A triangle in the magnetic field B = 3

The vertices are (0, 0), (6, 1) and (5, 3). Bound the lowest eigenvalue λ₁ of the continuum (−i∇ − A)², with curl A = B and hard walls.

Bounds, including that on |A|, are rounded outwards (lower ones down, upper ones up). Percentages come from the printed bounds.

The flux is 3×6.5/2π = 3.10 quanta. Take A = B(0.2x − 0.8y + 0.5, 0.2x − 0.2y − 0.7).

corner | A/B | squared
(0, 0) | (0.5, −0.7) | 0.74
(6, 1) | (0.9, 0.3) | 0.9
(5, 3) | (−0.9, −0.3) | 0.9

So |A| ≤ 0.949B, and by the triangle inequality no √λₙ moves faster than 0.949 per unit of B. If the bound so carried for level n exceeds Ritz value n − 1, Lehmann–Goerisch restores tight lower bounds below n. Each step thus spends at least one level. At B = 0, where Lehmann–Goerisch starts the chain from Liu's bound on a higher level, 4.6587 ≤ λ₁ ≤ 4.6588. Each row carries one bound to the next field, checks it against the Ritz value below it, and encloses λ₁ there.

at the old B | new B | carried bound | Ritz | λ₁
λ₂₀ ≥ 53.37 | 0.32 | (√53.37 − 0.30368)² ≥ 49.02 | λ₁₉ ≤ 48.69 | 4.665 to 4.666
λ₁₉ ≥ 48.52 | 0.44 | (√48.52 − 0.11388)² ≥ 46.94 | λ₁₈ ≤ 46.73 | 4.671 to 4.672
λ₁₇ ≥ 45.82 | 0.48 | (√45.82 − 0.03796)² ≥ 45.30 | λ₁₆ ≤ 45.01 | 4.674 to 4.675
λ₁₆ ≥ 44.88 | 0.78 | (√44.88 − 0.2847)² ≥ 41.14 | λ₁₅ ≤ 40.82 | 4.699 to 4.700
λ₁₅ ≥ 40.73 | 0.96 | (√40.73 − 0.17082)² ≥ 38.57 | λ₁₄ ≤ 38.38 | 4.720 to 4.721
λ₁₄ ≥ 38.27 | 1.04 | (√38.27 − 0.07592)² ≥ 37.33 | λ₁₃ ≤ 37.00 | 4.731 to 4.732
λ₁₃ ≥ 36.96 | 1.32 | (√36.96 − 0.26572)² ≥ 33.79 | λ₁₂ ≤ 33.61 | 4.776 to 4.777
λ₁₂ ≥ 33.57 | 1.52 | (√33.57 − 0.1898)² ≥ 31.40 | λ₁₁ ≤ 31.28 | 4.814 to 4.815
λ₁₁ ≥ 31.23 | 1.7 | (√31.23 − 0.17082)² ≥ 29.34 | λ₁₀ ≤ 29.06 | 4.853 to 4.854
λ₁₀ ≥ 29.04 | 1.9 | (√29.04 − 0.1898)² ≥ 27.03 | λ₉ ≤ 26.74 | 4.901 to 4.902
λ₉ ≥ 26.72 | 2.08 | (√26.72 − 0.17082)² ≥ 24.98 | λ₈ ≤ 24.78 | 4.948 to 4.949
λ₈ ≥ 24.75 | 2.4 | (√24.75 − 0.30368)² ≥ 21.82 | λ₇ ≤ 21.62 | 5.043 to 5.044
λ₇ ≥ 21.60 | 2.68 | (√21.60 − 0.26572)² ≥ 19.20 | λ₆ ≤ 19.05 | 5.137 to 5.138
λ₆ ≥ 19.03 | 2.96 | (√19.03 − 0.26572)² ≥ 16.78 | λ₅ ≤ 16.62 | 5.240 to 5.241
λ₅ ≥ 16.61 | 3 | (√16.61 − 0.03796)² ≥ 16.30 | λ₄ ≤ 14.28 | 5.25624 to 5.25625

After 15 steps with 851 quintic functions (3.1 s), 5.25624 ≤ λ₁ ≤ 5.25625, a width of 0.0017% of the magnetic shift, which is about 5.25625 − 4.6587 = 0.59755. Also 7.956 ≤ λ₂ ≤ 7.957 and 11.06 ≤ λ₃ ≤ 11.07. The Landau bound λ₁ ≥ B reaches 57% of λ₁, and the diamagnetic bound, which is the field-free 4.6587, reaches 89%. Uncertified, the field-free state has the position covariance C ≈ [0.263, 0.057; 0.057, 0.118], so its shift B² det C/tr C ≈ 0.656 in the best linear gauge is 1.10 times the true one.